Raising a lower bound a few operators at a time: the π and unpaired electrons of CH₂=CH···Cl···H with Cl 2.19 Å from C2 and 1.74 Å from H7

The reacting complex CH₂=CH···Cl···H, with Cl 2.19 Å from C2 and 1.74 Å from H7, in a straight line. Bond lengths in Å: C2–C3 1.32. We keep 5 electrons in 4 localized ROHF/6-31G orbitals of the doublet, and freeze the other 28. Filled in the mean field: 1 = p(Cl), 2 = π(C2–C3). Half filled: 3 = sp(C2) + s(H7). Empty: 4 = π*(C2–C3).

Let a_p and b_p remove an up and a down electron from orbital p, and E_pq = a_p†a_q + b_p†b_q. Then H = Σ h_pq E_pq + ½ Σ (pq|rs) (E_pq E_rs − δ_qr E_ps) is defined by these rounded integrals, with h_pq = h_qp and (pq|rs) = (qp|rs) = (rs|pq). Any others are set to zero. That can drop small repulsion integrals, apart from their mean field, which we add to h. With that and the rounding, this H is only a model of the active space. Energies are in millihartree.
h11 = −1635, h22 = −1441, h33 = −1255, h44 = −1149, h12 = −26, h14 = 9, h24 = −96
(11|11) = 523, (11|22) = 195, (11|33) = 271, (11|44) = 197, (22|22) = 457, (22|33) = 172, (22|44) = 468, (33|33) = 478, (33|44) = 175, (44|44) = 501
(13|13) = 6, (14|14) = 3, (23|23) = 4, (24|24) = 143, (34|34) = 5
(11|14) = −24, (11|24) = 31, (22|12) = −2, (22|14) = 16, (22|24) = 8, (33|14) = −8, (33|24) = 28, (44|12) = −2, (44|14) = 17, (44|24) = −3
(12|24) = 8, (14|24) = −3, (23|34) = 4

E₀ is the lowest energy of this finite-basis H for N↑ = 3 up and N↓ = 2 down electrons. Write u_p = a_p†a_p and d_p = b_p†b_p for the occupations. ⟨H⟩ is linear in the moments, the expectation values of normal-ordered products, which make up the reduced density matrices (RDMs). As H is real, we can take the state to be real, so that a product and its adjoint have the same moment. Minimizing ⟨H⟩ over all values of the moments that meet a chosen set of necessary conditions is a semidefinite program, and gives a lower bound (the variational 2-RDM method, or bootstrap).

The N-representability conditions that we impose are:
- Sum rules: ⟨(N↑ − 3)X⟩ = ⟨(N↓ − 2)X⟩ = 0, where X is 1, a_p†a_q or b_p†b_q.
- Box bounds: a product of occupations has a moment between 0 and 1, and any other moment is within ±0.5.
- ⟨A†A⟩ ≥ 0 for each single operator A that is a product of one or two creators or annihilators.
- The square O†O has ⟨O†O⟩ ≥ 0 for every real combination O of the operators in a chosen basis, so that their moment matrix ⟨A†B⟩ is positive semidefinite. It has a block for each way of changing N↑ and N↓: a†a (with b†b and 1), a†b, b†a, aa, ba, bb, a†a†, a†b†, b†b†, a, b, a† and b†. Complete blocks give the P (pair), Q (hole pair) and G (particle–hole) conditions.

This H is small enough to diagonalize, so we do that first. To make a trial state, we take the main kets of the exact lowest state, and optimize and round their amplitudes. This trial state, which we don't normalize, gives an upper bound. In its kets, pq creates the singlet pair a_p†b_q† + a_q†b_p†, pp creates a_p†b_p†, and a lone p creates a_p†.
ψ = 100|11 22 3⟩ − 22|11 44 3⟩ + 2|11 34 2⟩ − |12 44 3⟩
Its energy is U ≈ −4802.042, and its correlation energy, counted from its first ket, is 31. The orbitals hold 2.00, 1.91, 1.00 and 0.09 electrons. By the gap we mean U minus the lower bound, and by a gain or loss a rise or fall of the lower bound. We also solve with complete blocks beforehand, and use that bound and E₀ to judge our progress and decide when to stop.

We start with these operators in the basis:
Complete blocks: aa, ba, bb
The bound is then −4866.1.

At each step we look for single operators or small groups that would rule out the current minimizer, and shortlist them, mainly by cheap estimates that use ψ. We try each candidate by solving again, and keep the one that raises the bound most per operator. Those that we show or work through are picked afterwards: the winner, and a sample that favours large gains and violations. Choices are made before rounding, and ties or very near ties are broken arbitrarily. Gains, losses and computed bounds follow from the rounded gaps, so a very small gain or loss shows as zero. Moments, matrix entries, weights and other diagnostics are each rounded from unrounded values, so they can disagree in the last digits, or show as zero when small. Numbers are computed in floating point unless they are called proved. Proved bounds are rounded outwards, and the windows between them come from the printed numbers, as do percentages. By the minimizer we mean the optimal moments, taken near their analytic centre if they aren't unique.

If a square averages to −v at the minimizer, forcing it up to zero should raise the bound by about kv²/2, where k is its stiffness. A new operator often gains more than that, since it allows other squares too. One extra solve gives the stiffness of every square: 1/k = gᵀ(∇²Φ)⁻¹g, where g is the gradient of that average with respect to the independent moments, and Φ = −μ Σ log det is the interior-point solver's barrier, summed over the blocks and scalar inequalities, at the central path's point with μ = gap/200.

Step 1. The gap is 64.1. We try 22 candidates, and show 7.
The off-diagonal moments that lower the minimizer's energy most, relative to ψ, are ⟨a2†b2†b4a4⟩ = −0.28 (−0.21 in ψ; coefficient 286 in ⟨H⟩, counting every term with this moment), ⟨u1a2†a4⟩ = −0.30 (0.00 in ψ; coefficient 62 in ⟨H⟩), ⟨u1b1†b4⟩ = 0.28 (0.00 in ψ; coefficient −48 in ⟨H⟩) and ⟨u1b2†b4⟩ = −0.23 (−0.02 in ψ; coefficient 62 in ⟨H⟩).
add | lowest eigenvector of the enlarged matrix | eigenvalue −v | eigenvector's square in ψ | k | kv²/2 | gain
a1†a2, u3 | 0.9 a1†a2 − 0.4 u3 | −0.22 | 0.16 | 1700 | 41 | 10.3
a1†a3, a2†a3 | 0.7 a1†a3 + 0.7 a2†a3 | −0.47 | 0.020 | 1000 | 110 | 11.7
a1†a3, a2†a3, a4†a3 | 0.7 a1†a3 + 0.7 a2†a3 + 0.2 a4†a3 | −0.52 | 0.053 | 660 | 89 | 16.1
a2†a1, u3 | 0.9 a2†a1 − 0.4 u3 | −0.17 | 0.21 | 1500 | 22 | 6.1
a1†b1, a1†b2 | 0.7 a1†b1 − 0.7 a1†b2 | −0.53 | <0.001 | 24 | 3.4 | 1.8
a2†b2†, a4†b4† | a2†b2† + 0.3 a4†b4† | −0.084 | 0.0056 | 6300 | 22 | 8.4
a1†, a2† | 0.7 a1† + 0.7 a2† | −0.22 | 0.018 | 390 | 9.4 | 9.5
We keep a1†a3 and a2†a3.

The dual solution is a certificate: it writes ⟨H⟩ as the bound plus nonnegative terms, such as weighted squares. A term's slack is its value in ψ, so the slacks add up to the gap and show where the bound, or ψ, falls short. In a tight certificate, an operator's square can therefore have a large weight only if the operator nearly annihilates ψ. A certificate's split into squares isn't unique, so squares that we quote in different places can come from different splits.

Step 2. The gap is 52.4. We try 22 candidates.
Slack in each block or other part of the certificate, leaving out any that rounds to zero: box bounds 1, single operators 3, aa 7, ba 41.
As a check, we then solve for each operator not yet in block a†a, with these gains: the constant → 0.0; u1 → 0.0; a1†a2 → 0.0; a1†a4 → 0.0; a2†a1 → 0.0; u2 → 0.0; a2†a4 → 0.0; a3†a1 → 0.0; a3†a2 → 0.0; u3 → 0.0; a3†a4 → 0.0; a4†a1 → 0.0; a4†a2 → 0.0; a4†a3 → 4.4; u4 → 0.0; d1 → 0.0; b1†b2 → 0.0; b1†b3 → 2.4; b1†b4 → 0.0; b2†b1 → 0.0; d2 → 0.0; b2†b3 → 0.3; b2†b4 → 0.0; b3†b1 → 0.0; b3†b2 → 0.0; d3 → 0.0; b3†b4 → 0.0; b4†b1 → 0.0; b4†b2 → 0.0; b4†b3 → 0.0; d4 → 0.0.
The best of these is also the best of our candidates. We keep a4†a3, which moves an electron from sp(C2) + s(H7) to π*(C2–C3). The new certificate has a4†a3 in the square of a1†a3 + 0.09 a4†a3 + 0.08 a2†a3, with weight 143.

Step 3. The gap is 48.0. We try 22 candidates, and show 8.
(a) The minimizer has ⟨u2b1†b2⟩ = 0.5 (0.00 in ψ; coefficient −4 in ⟨H⟩), ⟨u2⟩ = 0.95, ⟨u2d1⟩ = 0.95 and ⟨u2d2⟩ = 0.85. For O = b1†a2 + 0.9 b2†a2,
⟨O†O⟩ = [⟨u2⟩ − ⟨u2d1⟩] + 0.81[⟨u2⟩ − ⟨u2d2⟩] − 1.8⟨u2b1†b2⟩ = 0.00 + 0.08 − 0.90 = −0.82, against 0.001 in ψ.
Adding b1†a2 and b2†a2 would give the enlarged matrix the lowest eigenvalue −0.46, whose eigenvector's square has stiffness 17, which suggests a gain of 1.8. They gain 0.6. The new minimizer satisfies this square mainly by moving ⟨u2b1†b2⟩ from 0.5 to 0.00.
(b) The minimizer has ⟨a1†b3†b1a3⟩ = −0.21 (0.00 in ψ; coefficient 12 in ⟨H⟩), ⟨u3d1⟩ = 0.86 (1.00 in ψ), ⟨u1⟩ = 1.00, ⟨u3⟩ = 0.91, ⟨d1⟩ = 0.95, ⟨d3⟩ = 0.05 and ⟨u1d3⟩ = 0.05. For O = a1†b3† + a3†b1†,
⟨O†O⟩ = [1 − ⟨u1⟩ − ⟨d3⟩ + ⟨u1d3⟩] + [1 − ⟨u3⟩ − ⟨d1⟩ + ⟨u3d1⟩] + 2⟨a1†b3†b1a3⟩ = 0.00 + 0.00 − 0.42 = −0.42, against less than 0.001 in ψ.
Adding a1†b3† and a3†b1† would give eigenvalue −0.21 and stiffness 400, so we expect 8.8. They gain 2.5.
(c) The minimizer has ⟨u2d2⟩ = 0.853 (0.95 in ψ), ⟨a2†b2†b4a4⟩ = −0.28 (−0.21 in ψ; coefficient 286 in ⟨H⟩), ⟨u2⟩ = 0.946, ⟨u4⟩ = 0.15, ⟨d2⟩ = 0.907, ⟨d4⟩ = 0.09 and ⟨u4d4⟩ = 0.09. For O = a2†b2† + 0.3 a4†b4†,
⟨O†O⟩ = [1 − ⟨u2⟩ − ⟨d2⟩ + ⟨u2d2⟩] + 0.09[1 − ⟨u4⟩ − ⟨d4⟩ + ⟨u4d4⟩] + 0.6⟨a2†b2†b4a4⟩ = 0.000 + 0.077 − 0.168 = −0.091, against 0.0061 in ψ.
Adding a2†b2† and a4†b4† would give eigenvalue −0.083 and stiffness 6000, so we expect 21. They gain 9.9.
Gains from other candidates: b2†b3 → 0.7; a1†b1 and a1†b2 → 1.4; a1†b1 and a3†b3 → 2.3; a1†b1† and a1†b2† → 1.4; a1†b1† and a4†b1† → 9.4.
We keep a2†b2† and a4†b4†. To see why a2†b2† and a4†b4† go together, note that a2†b2†|11 44 3⟩ = a4†b4†|11 22 3⟩. These kets have amplitudes −22 and 100 in ψ, so they cancel in a2†b2† + 0.22 a4†b4†. Its square averages to 0 in ψ, against 0.046 for a2†b2† alone. The new certificate has a4†b4† in the square of a2†b2† + 0.28 a4†b4†, with weight 226, and its cross terms with a4†b4† supply 128 of the coefficient 286 of ⟨a2†b2†b4a4⟩ in ⟨H⟩.

Step 4. The gap is 38.1. We try 22 candidates, and show 10.
Slack by part: box bounds 3.9, a†a 1.0, aa 2.6, ba 29.4, bb 0.3, a†b† 0.9.
Terms with most slack, taking at most one from each block: the square of b4a1 + 0.84 b1a4 − 0.42 b1a1 + 0.4 b2a4 + … with weight 40 has 12; the square of a4a1 − 0.44 a4a2 + 0.26 a2a1 with weight 24 has 2.6.
Off the diagonal, the energy is lowered most by ⟨u1a2†a4⟩ = −0.29 (0.00 in ψ; coefficient 62 in ⟨H⟩), ⟨d1a2†a4⟩ = −0.24 (0.00 in ψ; coefficient 62 in ⟨H⟩) and ⟨u3b2†b4⟩ = −0.28 (−0.02 in ψ; coefficient 56 in ⟨H⟩).
The minimizer has ⟨d2a1†a2⟩ = 0.5 (0.00 in ψ; coefficient −4 in ⟨H⟩), ⟨u1⟩ = 0.99, ⟨u2⟩ = 0.92, ⟨d2⟩ = 0.91, ⟨u1d2⟩ = 0.90, ⟨u2d2⟩ = 0.90 and ⟨a1†a2⟩ = 0.02. For O = a1†b2† − 0.9 a2†b2†,
⟨O†O⟩ = [1 − ⟨u1⟩ − ⟨d2⟩ + ⟨u1d2⟩] + 0.81[1 − ⟨u2⟩ − ⟨d2⟩ + ⟨u2d2⟩] − 1.8[⟨d2a1†a2⟩ − ⟨a1†a2⟩] = 0.00 + 0.06 − 0.86 = −0.80, against 0.041 in ψ.
Adding a1†b2† would give eigenvalue −0.45 and stiffness 63, so we expect 6.4. It gains 2.5.
Other candidates:
add | eigenvector | −v | in ψ | k | kv²/2 | gain
b1†b3 | 0.7 a1†a3 + 0.7 b1†b3 + 0.1 a2†a3 + 0.05 a4†a3 | −0.13 | 0.003 | 230 | 1.9 | 1.4
a1†b1, a1†b2, a2†b1 | 0.7 a1†b1 − 0.6 a1†b2 − 0.5 a2†b1 | −0.82 | 0.013 | 24 | 8.1 | 5.2
a1†b1, a1†b4 | 0.7 a1†b4 + 0.7 a1†b1 | −0.22 | <0.001 | 330 | 8.0 | 5.7
a1†b2, a2†b2 | 0.7 a1†b2 + 0.7 a2†b2 | −0.50 | <0.001 | 54 | 6.8 | 2.4
a1†b1† | 0.7 a1†b1† − 0.7 a2†b2† − 0.07 a4†b4† | −0.21 | 0.007 | 10 | 0.2 | 1.1
a1†b1†, a1†b2† | 0.7 a1†b2† + 0.6 a1†b1† − 0.5 a2†b2† + … | −0.82 | 0.014 | 26 | 8.7 | 5.9
a2†b1† | 0.7 a2†b1† − 0.7 a2†b2† − 0.08 a4†b4† | −0.45 | 0.006 | 25 | 2.5 | 1.1
a2†b4† | 0.7 a2†b4† − 0.7 a2†b2† − 0.2 a4†b4† | −0.17 | 0.008 | 230 | 3.3 | 4.6
a4†b2† | 0.7 a4†b2† − 0.6 a2†b2† − 0.3 a4†b4† | −0.16 | 0.015 | 240 | 3.1 | 7.0
We keep a4†b2†, which puts a pair into π(C2–C3) and π*(C2–C3). Since a4†b2† puts an electron into the nearly full π(C2–C3), it nearly annihilates ψ, and its square averages to only 0.0004 there. The new certificate has a4†b2† in the square of a4†b2† − 0.42 a2†b2† − 0.22 a4†b4†, with weight 63.

Step 5. The gap is 31.1. We try 22 candidates, and show 8.
The minimizer has ⟨a1†b4†b2a2⟩ = −0.05 (0.00 in ψ; coefficient 16 in ⟨H⟩) and ⟨u2d2⟩ = 0.89 (0.95 in ψ). For A = a1†b4†, B = a2†b2† and C = a4†b4†,
⟨A†A⟩ = 1 − ⟨u1⟩ − ⟨d4⟩ + ⟨u1d4⟩ = 0.00
⟨A†B⟩ = ⟨a1†b4†b2a2⟩ = −0.048, ⟨B†B⟩ = 1 − ⟨u2⟩ − ⟨d2⟩ + ⟨u2d2⟩ = 0.05
⟨A†C⟩ = −⟨a1†a4⟩ + ⟨d4a1†a4⟩ = −0.09, ⟨B†C⟩ = ⟨a2†b2†b4a4⟩ = −0.22, ⟨C†C⟩ = 1 − ⟨u4⟩ − ⟨d4⟩ + ⟨u4d4⟩ = 0.87
So O = A + 0.9B + 0.3C has ⟨O†O⟩ = −0.14, against 0.010 in ψ.
Adding a1†b4† would give eigenvalue −0.077 and stiffness 87, so we expect 0.3. It gains 1.9.
Other candidates:
add | eigenvector | −v | in ψ | k | kv²/2 | gain
b1†b3 | 0.7 b1†b3 + 0.6 a1†a3 + 0.3 a2†a3 + 0.1 a4†a3 | −0.18 | 0.024 | 78 | 1.3 | 1.5
a1†b1, a1†b4 | 0.7 a1†b4 + 0.7 a1†b1 | −0.23 | <0.001 | 280 | 7.4 | 5.5
a1†b1, a4†b1 | a1†b1 + 0.3 a4†b1 | −0.085 | 0.080 | 1500 | 5.4 | 4.0
b1†a1, b1†a4 | 0.7 b1†a4 + 0.7 b1†a1 | −0.20 | <0.001 | 390 | 7.8 | 7.1
a1†b1†, a1†b2† | 0.7 a1†b2† + 0.5 a1†b1† − 0.4 a2†b2† + 0.2 a4†b2† + … | −0.70 | 0.007 | 25 | 6.1 | 10.5
a1†b2† | 0.7 a1†b2† − 0.6 a2†b2† + 0.3 a4†b2† − 0.09 a4†b4† | −0.47 | 0.003 | 50 | 5.5 | 8.0
a2†b1† | 0.7 a2†b1† − 0.7 a4†b2† − 0.2 a2†b2† + 0.04 a4†b4† | −0.066 | 0.0047 | 130 | 0.3 | 0.1
We keep a1†b2†, which puts a pair into p(Cl) and π(C2–C3). Since a1†b2† puts an electron into the nearly full p(Cl), it nearly annihilates ψ, and its square averages to only 0.0001 there. The new certificate has a1†b2† in the square of a4†b2† + 0.53 a1†b2† − 0.18 a4†b4† − 0.07 a2†b2†, with weight 55.

Step 6. The gap is 23.13. We try 22 candidates, and show 10.
Terms with most slack: the square of b4a1 − 0.25 b1a1 + 0.21 b4a2 − 0.2 b3a3 + … with weight 69 has 8; the square of a4a2 − 0.98 a4a1 − 0.3 a2a1 with weight 13 has 1.8.
Off the diagonal, the energy is lowered most by ⟨u1a2†a4⟩ = −0.24 (0.00 in ψ; coefficient 62 in ⟨H⟩), ⟨u1b1†b4⟩ = 0.28 (0.00 in ψ; coefficient −48 in ⟨H⟩), ⟨u3b2†b4⟩ = −0.26 (−0.02 in ψ; coefficient 56 in ⟨H⟩) and ⟨u1b2†b4⟩ = −0.18 (−0.02 in ψ; coefficient 62 in ⟨H⟩).
The minimizer has ⟨a1†b2†b1a2⟩ = 0.5 (0.00 in ψ; coefficient 0 in ⟨H⟩), ⟨u1⟩ = 1.00, ⟨u2⟩ = 0.94, ⟨d1⟩ = 0.99, ⟨d2⟩ = 0.92, ⟨u1d2⟩ = 0.92 and ⟨u2d1⟩ = 0.94. For O = a1†b2† − a2†b1†,
⟨O†O⟩ = [1 − ⟨u1⟩ − ⟨d2⟩ + ⟨u1d2⟩] + [1 − ⟨u2⟩ − ⟨d1⟩ + ⟨u2d1⟩] − 2⟨a1†b2†b1a2⟩ = 0.00 + 0.01 − 1.00 = −0.99, against 0 in ψ.
Adding a2†b1† would give eigenvalue −0.50 and stiffness 17, so we expect 2.1. It gains 1.18.
Other candidates:
add | eigenvector | −v | in ψ | k | kv²/2 | gain
a1†a2, a2†a1, b1†b2 | 0.7 b1†b2 − 0.5 a1†a2 − 0.5 a2†a1 | −0.69 | 0.010 | 21 | 5.0 | 1.84
a1†a2, b1†b2 | 0.7 a1†a2 − 0.7 b1†b2 | −0.50 | <0.001 | 17 | 2.1 | 0.76
a2†a1, b1†b2 | 0.7 b1†b2 − 0.7 a2†a1 | −0.47 | 0.022 | 27 | 3.0 | 1.04
b4†b3 | 0.7 a2†a3 − 0.7 b4†b3 + 0.2 a4†a3 + … | −0.028 | 0.062 | 99 | 0.04 | 0.17
a1†b1, a1†b4 | 0.7 a1†b4 + 0.7 a1†b1 | −0.24 | <0.001 | 290 | 8.4 | 6.02
b1†a1, b4†a1 | b1†a1 + 0.3 b4†a1 | −0.073 | 0.073 | 2300 | 6.1 | 4.12
a1†b1† | 0.7 a1†b1† + 0.5 a1†b2† − 0.5 a2†b2† + … | −0.70 | 0.012 | 16 | 3.9 | 2.53
a1†b4† | 0.7 a1†b4† − 0.6 a2†b2† + 0.3 a1†b2† − 0.1 a4†b4† + … | −0.14 | 0.001 | 150 | 1.5 | 1.37
a2†b4† | 0.7 a2†b4† − 0.6 a2†b2† + 0.3 a1†b2† − 0.1 a4†b4† + … | −0.20 | <0.001 | 130 | 2.6 | 2.42
We keep a1†b1 and a1†b4. The new certificate has a1†b1 in the square of a1†b4 + 0.15 a1†b1, with weight 113, and its cross terms with a1†b1 supply −34 of the coefficient −48 of ⟨u1b1†b4⟩ in ⟨H⟩.

Step 7. The gap is 17.11. We try 25 candidates, and show 9.
Slack by part: box bounds 1.1, a†a 1.0, aa 2.3, ba 10.3, bb 1.5, a†b† 0.9.
Off the diagonal, the energy is lowered most by ⟨u1a2†a4⟩ = −0.23 (0.00 in ψ; coefficient 62 in ⟨H⟩), ⟨u1b2†b4⟩ = −0.23 (−0.02 in ψ; coefficient 62 in ⟨H⟩) and ⟨d1b2†b4⟩ = −0.10 (−0.02 in ψ; coefficient 62 in ⟨H⟩).
The minimizer has ⟨a1†b2†b1a2⟩ = 0.5 (0.00 in ψ; coefficient 0 in ⟨H⟩), ⟨d1⟩ = 0.99, ⟨d2⟩ = 0.93, ⟨u1d1⟩ = 0.99 and ⟨u2d2⟩ = 0.93. For O = a1†b1 + a2†b2,
⟨O†O⟩ = [⟨d1⟩ − ⟨u1d1⟩] + [⟨d2⟩ − ⟨u2d2⟩] − 2⟨a1†b2†b1a2⟩ = 0.00 + 0.00 − 1.00 = −1.00, against 0 in ψ.
Adding a2†b2 would give eigenvalue −0.50 and stiffness 15, so we expect 1.9. It gains 0.73.
Other candidates:
add | eigenvector | −v | in ψ | k | kv²/2 | gain
a1†a2, a2†a1, b1†b2 | 0.7 b1†b2 − 0.5 a1†a2 − 0.5 a2†a1 | −0.69 | 0.011 | 14 | 3.3 | 1.33
a1†a2, b1†b2 | 0.7 a1†a2 − 0.7 b1†b2 | −0.49 | <0.001 | 15 | 1.8 | 0.66
b1†b3 | 0.7 a1†a3 + 0.7 b1†b3 + 0.04 a2†a3 + 0.03 a4†a3 | −0.10 | 0.001 | 240 | 1.2 | 0.81
b4†b3 | 0.7 a1†a3 + 0.6 b4†b3 − 0.2 a2†a3 + … | −0.025 | 0.0039 | 710 | 0.22 | 0.68
b1†a3, b4†a3 | b1†a3 + 0.2 b4†a3 | −0.051 | 0.059 | 1900 | 2.5 | 1.48
a1†b4† | 0.7 a1†b4† + 0.6 a1†b2† − 0.3 a2†b2† − 0.07 a4†b4† + … | −0.16 | <0.001 | 200 | 2.6 | 1.34
a2†b1† | 0.7 a2†b1† − 0.7 a1†b2† − 0.2 a2†b2† + … | −0.52 | 0.002 | 15 | 2.0 | 0.98
a2†b4† | 0.7 a2†b4† − 0.6 a2†b2† + 0.4 a1†b2† − 0.1 a4†b4† + … | −0.16 | <0.001 | 200 | 2.6 | 2.40
We keep a2†b4†, which puts a pair into π(C2–C3) and π*(C2–C3).

Step 8. The gap is 14.71. We try 24 candidates, and show 9.
Terms with most slack: the square of b4a2 + 0.37 b2a4 − 0.2 b1a4 + 0.15 b1a2 + … with weight 95 has 3.6; the square of a4a2 − 0.45 a4a1 − 0.2 a2a1 with weight 29 has 1.4; the square of a1†a3 + 0.34 a2†a3 + 0.12 a4†a3 with weight 69 has 1.2.
The minimizer has ⟨a1†b3†b1a3⟩ = −0.12 (0.00 in ψ; coefficient 12 in ⟨H⟩), ⟨u3⟩ = 0.99, ⟨d3⟩ = 0.02, ⟨u1u3⟩ = 0.98 and ⟨d1d3⟩ = 0.01. For O = a1†a3 + b1†b3,
⟨O†O⟩ = [⟨u3⟩ − ⟨u1u3⟩] + [⟨d3⟩ − ⟨d1d3⟩] + 2⟨a1†b3†b1a3⟩ = 0.01 + 0.01 − 0.24 = −0.22, against less than 0.001 in ψ.
Adding b1†b3 would give eigenvalue −0.12 and stiffness 230, so we expect 1.7. It gains 1.02.
Other candidates:
add | eigenvector | −v | in ψ | k | kv²/2 | gain
a2†a1, b1†b2 | 0.7 b1†b2 − 0.7 a2†a1 | −0.47 | 0.022 | 10 | 1.1 | 0.45
b2†b3 | 0.7 b2†b3 + 0.7 a2†a3 + 0.2 a4†a3 − 0.2 a1†a3 | −0.15 | 0.054 | 200 | 2.3 | 1.20
a2†b2 | 0.7 a2†b2 + 0.7 a1†b1 + … | −0.14 | <0.001 | 6.9 | 0.07 | 0.05
a3†b3 | 0.7 a1†b1 − 0.7 a3†b3 + 0.1 a1†b4 | −0.11 | <0.001 | 210 | 1.3 | 1.11
b1†a2, b2†a2 | 0.7 b1†a2 + 0.7 b2†a2 | −0.49 | <0.001 | 13 | 1.6 | 0.83
a1†b1† | 0.7 a1†b1† − 0.5 a2†b2† + 0.5 a1†b2† + … | −0.65 | 0.009 | 7.6 | 1.6 | 0.88
a1†b4† | 0.7 a1†b4† + 0.7 a1†b2† − 0.3 a2†b2† − 0.08 a4†b4† + … | −0.18 | <0.001 | 240 | 3.9 | 1.30
a2†b1† | 0.7 a2†b1† − 0.6 a2†b2† + 0.2 a2†b4† − 0.2 a1†b2† + … | −0.52 | 0.012 | 14 | 1.9 | 5.35
We keep a2†b1†, which puts a pair into p(Cl) and π(C2–C3). The new certificate has a2†b1† in the square of a2†b4† + 0.33 a4†b2† + 0.2 a2†b1† − 0.07 a2†b2† + …, with weight 120, and its cross terms with a2†b1† supply −3.2 of the coefficient −4 of ⟨u2b1†b2⟩ in ⟨H⟩.

Step 9. The gap is 9.36. We try 25 candidates, and show 7.
Slack by part: box bounds 0.5, a†a 1.1, aa 2.3, ba 5.3, bb 0.1, a†b† 0.1.
The minimizer has ⟨u1b2†b4⟩ = −0.20 (−0.02 in ψ; coefficient 62 in ⟨H⟩), ⟨u1⟩ = 1.00, ⟨d2⟩ = 0.94, ⟨d4⟩ = 0.05, ⟨u1d2⟩ = 0.94, ⟨u1d4⟩ = 0.05 and ⟨b2†b4⟩ = 0.01. For O = a1†b2† + a1†b4†,
⟨O†O⟩ = [1 − ⟨u1⟩ − ⟨d2⟩ + ⟨u1d2⟩] + [1 − ⟨u1⟩ − ⟨d4⟩ + ⟨u1d4⟩] + 2[⟨u1b2†b4⟩ − ⟨b2†b4⟩] = 0.00 + 0.00 − 0.42 = −0.42, against less than 0.001 in ψ.
Adding a1†b4† would give eigenvalue −0.23 and stiffness 320, so we expect 8.5. It gains 1.96.
Other candidates:
add | eigenvector | −v | in ψ | k | kv²/2 | gain
a1†a2, a1†a4 | 0.7 a1†a2 − 0.7 a1†a4 | −0.23 | <0.001 | 170 | 4.5 | 1.90
a1†b2 | 0.7 a1†b2 + 0.5 a1†b1 − 0.5 a1†b4 | −0.32 | <0.001 | 8.3 | 0.42 | 1.53
a3†b3 | 0.7 a1†b1 − 0.7 a3†b3 − 0.07 a1†b4 | −0.11 | <0.001 | 370 | 2.2 | 1.23
a1†a2†, a1†a4† | 0.7 a1†a2† + 0.7 a1†a4† | −0.23 | 0 | 170 | 4.5 | 1.93
a1†b1† | 0.7 a1†b1† − 0.6 a2†b2† − 0.3 a1†b2† + … | −0.54 | 0.011 | 14 | 2.0 | 0.97
a3†b3† | 0.7 a3†b3† + 0.7 a2†b2† + 0.2 a1†b2† + 0.1 a4†b4† + … | −0.045 | 0.0001 | 270 | 0.27 | 0.32
We keep a1†b4†, which puts a pair into p(Cl) and π*(C2–C3).

Step 10. The gap is 7.40. We try 23 candidates, and show 10.
(a) The minimizer has ⟨a2†b3†b2a3⟩ = −0.11 (0.00 in ψ; coefficient 8 in ⟨H⟩), ⟨u3a2†a4⟩ = 0.21 (0.00 in ψ; coefficient 48 in ⟨H⟩), ⟨u3⟩ = 0.99, ⟨d3⟩ = 0.02, ⟨u2u3⟩ = 0.94, ⟨u3u4⟩ = 0.05, ⟨d2d3⟩ = 0.00 and ⟨a3†b2†b3a4⟩ = −0.12. For O = a2†a3 + b2†b3 + 0.3 a4†a3,
⟨O†O⟩ = [⟨u3⟩ − ⟨u2u3⟩] + [⟨d3⟩ − ⟨d2d3⟩] + 0.09[⟨u3⟩ − ⟨u3u4⟩] + 2⟨a2†b3†b2a3⟩ − 0.6⟨u3a2†a4⟩ + 0.6⟨a3†b2†b3a4⟩ = 0.05 + 0.02 + 0.08 − 0.22 − 0.13 − 0.07 = −0.27, against 0.12 in ψ.
Adding b2†b3 would give eigenvalue −0.16 and stiffness 120, so we expect 1.5. It gains 0.98.
(b) The minimizer has ⟨u1b1†b2⟩ = 0.5 (0.00 in ψ; coefficient 0 in ⟨H⟩), ⟨u1⟩ = 1.00, ⟨d1⟩ = 1.00, ⟨d2⟩ = 0.94, ⟨u1d1⟩ = 1.00, ⟨u1d2⟩ = 0.94 and ⟨b1†b2⟩ = 0.01. For O = a1†b1† − a1†b2†,
⟨O†O⟩ = [1 − ⟨u1⟩ − ⟨d1⟩ + ⟨u1d1⟩] + [1 − ⟨u1⟩ − ⟨d2⟩ + ⟨u1d2⟩] − 2[⟨u1b1†b2⟩ − ⟨b1†b2⟩] = 0.00 + 0.00 − 0.98 = −0.98, against less than 0.01 in ψ.
Adding a1†b1† would give eigenvalue −0.69 and stiffness 8.0, so we expect 1.9. It gains 0.97.
(c) The minimizer has ⟨a2†b2†b1a4⟩ = −0.20 (0.00 in ψ; coefficient 16 in ⟨H⟩), ⟨u2⟩ = 0.95, ⟨u4⟩ = 0.06, ⟨u2d2⟩ = 0.94 and ⟨u4d1⟩ = 0.06. For O = a4†b1† + 0.9 a2†b2†,
⟨O†O⟩ = [1 − ⟨u4⟩ − ⟨d1⟩ + ⟨u4d1⟩] + 0.81[1 − ⟨u2⟩ − ⟨d2⟩ + ⟨u2d2⟩] + 1.8⟨a2†b2†b1a4⟩ = 0.00 + 0.04 − 0.36 = −0.32, against 0.037 in ψ.
Adding a4†b1† would give eigenvalue −0.20 and stiffness 85, so we expect 1.7. It gains 1.54.
Gains from other candidates: a2†a1 and b1†b2 → 0.66; a1†b2 → 0.15; a3†b3 → 1.19; b1†a1, b1†a2 and b2†a1 → 0.88; b1†a2 and b2†a1 → 0.67; a2†a3† and a3†a4† → 1.84; a3†b3† → 0.38.
We keep a4†b1†, which puts a pair into p(Cl) and π*(C2–C3).

In tables, O combines the new operators, and perhaps some already in the basis, so that its square has a negative average at the minimizer.

Steps 11 to 15, showing only what we keep:
step | gap | add | O | ⟨O†O⟩ | in ψ | gain
11 | 5.86 | a1†b1† | a1†b1† − a1†b2† | −1.0 | <0.01 | 1.26
12 | 4.60 | a1†a2†, a1†a4† | a1†a2† + a1†a4† | −0.41 | 0 | 1.87
13 | 2.727 | a2†a4† | a1†a2† − a2†a4† | −0.13 | 0 | 1.376
14 | 1.351 | a3†b3 | a1†b1 − a3†b3 | −0.14 | <0.001 | 0.714
15 | 0.637 | a3†b3† | a1†b1† + a3†b3† | −0.079 | 0 | 0.376

With 19 operators added, the bound is −4802.303 and the gap is 0.261. We stop here, because little is left to gain in this way.

To judge what completing one block would gain, we can add up kv²/2 over the negative eigenvectors that it would have at the last minimizer:
block | lowest eigenvalue | Σ kv²/2 | gain
a†a | −0.018 | 0.15 | 0.193
a†b | −0.029 | 0.21 | 0.191
b†a | −0.0030 | 0.077 | 0.071
a†a† | 0 | 0 | 0.000
a†b† | −0.019 | 0.039 | 0.185
b†b† | 0 | 0 | 0.000
Completing every block, which gives all of P, Q and G, would leave a gap of 0.067. Adding the T1 and T2 conditions as well, ⟨O†O + OO†⟩ ≥ 0 for every cubic O, would leave 0.067.

To see which of the first 14 choices still matter, we take each out of the final basis in turn:
operators | gain when added | loss if removed now
a1†a3, a2†a3 | 11.7 | 0.039
a4†a3 | 4.4 | 0.016
a2†b2†, a4†b4† | 9.9 | 7.06
a4†b2† | 7.0 | 0.503
a1†b2† | 8.0 | 1.659
a1†b1, a1†b4 | 6.02 | 0.562
a2†b4† | 2.40 | 5.69
a2†b1† | 5.35 | 5.99
a1†b4† | 1.96 | 1.398
a4†b1† | 1.54 | 1.418
a1†b1† | 1.26 | 1.138
a1†a2†, a1†a4† | 1.87 | 3.17
a2†a4† | 1.376 | 1.081
a3†b3 | 0.714 | 0.562

Call an orbital full if it holds over 1.5 electrons in ψ, empty if under 0.5, and otherwise half-full. This is what the bound loses when a whole class of operators is taken out of the basis, leaving aside the constant and any linear operators:
takes electrons from | puts them into | operators | loss
half-full | full | 2 | 0.039
half-full | empty | 1 | 0.016
full | full | 1 | 0.562
empty | full | 1 | 0.009
half-full | half-full | 1 | 0.562
full, full | – | 6 | 5.14
full, half-full | – | 8 | 16.64
empty, full | – | 8 | 81.3
empty, half-full | – | 4 | 16.69
half-full, half-full | – | 1 | 0.053
empty, empty | – | 1 | 20.80
– | full, full | 5 | 29.33
– | empty, full | 6 | 25.29
– | half-full, half-full | 1 | 0.376
– | empty, empty | 1 | 0.977

The sum-of-squares certificate for the conditions that we chose, rounded to rational numbers and verified in exact arithmetic, proves E₀ ≥ −4802.304. These are some of its main squares:
weight | operator | slack
412 | b4a4 + 0.22 b2a2 + 0.1 b4a2 − 0.09 b2a4 + … | 0.088
280 | a1†a3 + 0.06 a2†a3 + … | 0.008
277 | b4b2 − 0.07 b4b1 + … | 0.009
249 | a2†b2† + 0.22 a4†b2† + 0.21 a4†b4† − 0.12 a2†b4† + … | 0.003
95 | b4a2 + 0.96 b2a4 − 0.07 b1a4 − 0.06 b4a1 + … | 0.018
89 | b3a4 + 0.75 b3a2 − 0.18 b3a1 + 0.06 b4a3 + … | 0.050
Note that b4a4|11 44 3⟩ = b2a2|11 22 3⟩. These kets have amplitudes −22 and 100 in ψ, so they cancel in b4a4 + 0.22 b2a2. Its square averages to 0.00019 in ψ, against 0.046 for b4a4 alone.

With the trial state, we have proved −4802.304 ≤ E₀ ≤ −4802.042, a window of 0.262, or 0.85% of ψ's correlation energy. Our earlier diagonalization gave E₀ ≈ −4802.109, so the lower bound is off by 0.195 and the upper by 0.067.